How much frustration a ferromagnet on a five-coordinated hexagonal net survives, J = (J₁, −1, −1)

Spins 1/2 sit on an infinite five-coordinated hexagonal net. Its 3D cell has six sites (A1 to A6), and A3(1,0,1) is A3 shifted by (1,0,1) cells. Each cell's 15 bonds form three symmetry classes:
class 1, J₁ > 0: A1–A3(1,0,1), A1–A6(1,0,−1), A2–A4(0,0,−1), A2–A5(0,0,1), A3–A6, A4–A5 (making chains)
class 2, J₂ = −1: A1–A2, A3–A5, A4–A6(0,−1,0) (making dimers)
class 3, J₃ = −1: A1–A4, A1–A5(1,0,0), A2–A3, A2–A6(1,0,0), A3–A4(0,1,−1), A5–A6(0,−1,−1) (making chains)
H = Σ J Sᵢ·Sⱼ counts each bond once, with ħ = 1. Bound J₁*, the largest J₁ at which the fully polarized state is a ground state.

Bounds are rounded outwards (lower ones down, upper ones up). Gaps and percentages come from the printed bounds.

Let p₁, p₂, p₃ average the singlet projector Π = 1/4 − S·S by class. A cell's energy exceeds the polarized state's by −6J₁p₁ + 3p₂ + 6p₃. Three spins obey aΠ₁₂ + bΠ₂₃ ≥ Π₁₃/(1/a + 1/b) for a, b > 0, like conductances in series. The path A1–A2–A6(1,0,0)–A4(1,1,0)–A3(1,0,1) spans a class-1 bond. Sharing each ferromagnetic coupling among that path's symmetry copies gives 1/4 to each of its two class-2 bonds and 1/2 to each of its two class-3 bonds. So J₁* ≥ 1/(2 × 4 + 2 × 2) = 1/12.

To test a magnon, tilt the spins by small angles proportional to u = 12, 12, 11, 6, 11, 6 on A1, A2, A3, A4, A5, A6, changing sign with each step along the second or third axis. A bond's Π is then proportional to (Δu)², and by class Σ(Δu)² is 2 × 5² + 2 × 18² + 2 × 23² = 1756, 144 and 2 × 1² + 2 × 5² + 2 × 6² = 124. So J₁* ≤ (144 + 124)/1756 = 67/439 < 0.153.

This optimized state lies below the polarized one for J₁ over its entry, by interval arithmetic.
state | J₁* ≤
one magnon, with Bloch phases (120°, 120°, 180°) per cell | 0.119
A search for compact bound states of two, three or four magnons found none that beats one magnon.

Spread the coefficients of −6J₁p₁ + 3p₂ + 6p₃ over a cluster to make an operator W, perhaps with added terms whose weights cancel over equivalent places. If W ≥ 0, then summing its symmetry copies shows that no state lies below the polarized one, so J₁* ≥ J₁. Here are six of 38 clusters tried with tuned weights, each the best trade-off of bound and simplicity in its size range, except IV, picked as a weaker contrast:
I, a pentagon: A1, A2, A3, A5, A4
II, a class-2 bond with four of its eight neighbours and two further sites: A1, A2, A4, A6(1,0,0), A3, A5(1,0,0), A5, A3(1,0,0)
III, A1 with its five neighbours and five further sites: A1, A2, A6(1,0,−1), A3(1,0,1), A4, A5(1,0,0), A6(1,0,0), A3(1,0,0), A4(1,1,0), A4(1,1,−1), A5(1,1,0)
IV, a class-2 bond with six of its eight neighbours and four further sites: A1, A2, A4, A6(1,0,0), A4(0,0,−1), A6(1,0,−1), A3, A5(1,0,0), A5, A3(1,0,0), A6(0,−1,−1), A4(1,1,−1)
V, a pentagon with six of its 15 neighbours and two further sites: A1, A4, A5, A2(0,0,−1), A6(1,0,−1), A2, A3, A1(0,0,−1), A6(0,−1,−1), A4(0,0,−1), A5(1,0,0), A4(1,1,−1), A3(1,0,0)
VI, a hexagon with eight of its 18 neighbours: A1, A2, A6(1,0,0), A1(0,0,1), A2(0,0,1), A4, A5(0,0,1), A3(1,0,1), A4(0,0,1), A6(1,0,1), A3(0,0,1), A5(1,0,1), A6(0,−1,0), A4(1,1,0)
The table has the best J₁ at which a search by Newton's method certified each, to 0.001, with the number of free weights in brackets.
cluster | sites | equal weights | tuned weights | added pair terms | added four-site terms | gap relative to 0.119 | seconds
I | 5 | 0.083 | 0.083 (2) | 0.083 (3) | none free | 30% | 0.1
II | 8 | 0.076 | 0.083 (2) | 0.083 (3) | none free | 30% | 0.7
III | 11 | 0.041 | 0.092 (11) | 0.095 (33) | not run | 20% | 15
IV | 12 | 0.074 | 0.083 (5) | 0.095 (11) | not run | 20% | 3
V | 13 | 0.086 | 0.094 (15) | 0.095 (51) | not run | 20% | 47
VI | 14 | 0.093 | 0.096 (8) | 0.097 (22) | not run | 18% | 18

At J₁ = 0.096, number the sites of VI from 1 to 14 and share out these weights evenly:
Π, class 1, total −0.576: −0.2 over 1–8, 2–7; −0.2 over 3–4, 5–6; −0.176 over 7–9, 8–10
Π, class 2, total 3: 0.5 over 1–2; 1.1 over 3–14, 6–13; 0.4 over 4–5; 1 over 7–11, 8–12
Π, class 3, total 6: 1.4 over 1–6, 2–3; 0.7 over 4–9, 5–10; 1.9 over 4–12, 5–11; 2 over 7–13, 8–14
Interval Cholesky factorization proves W ≥ 0.00065 outside the polarized multiplet, where it vanishes, so J₁* ≥ 0.096.

The best lower bound is the table's entry for VI with added pair terms, whose certificate isn't printed. So 0.097 ≤ J₁* ≤ 0.119. Cluster VI closes 38% of the distance from 1/12 to 0.119. No state tried beats the single magnon's 0.119, but the bounds leave room for one.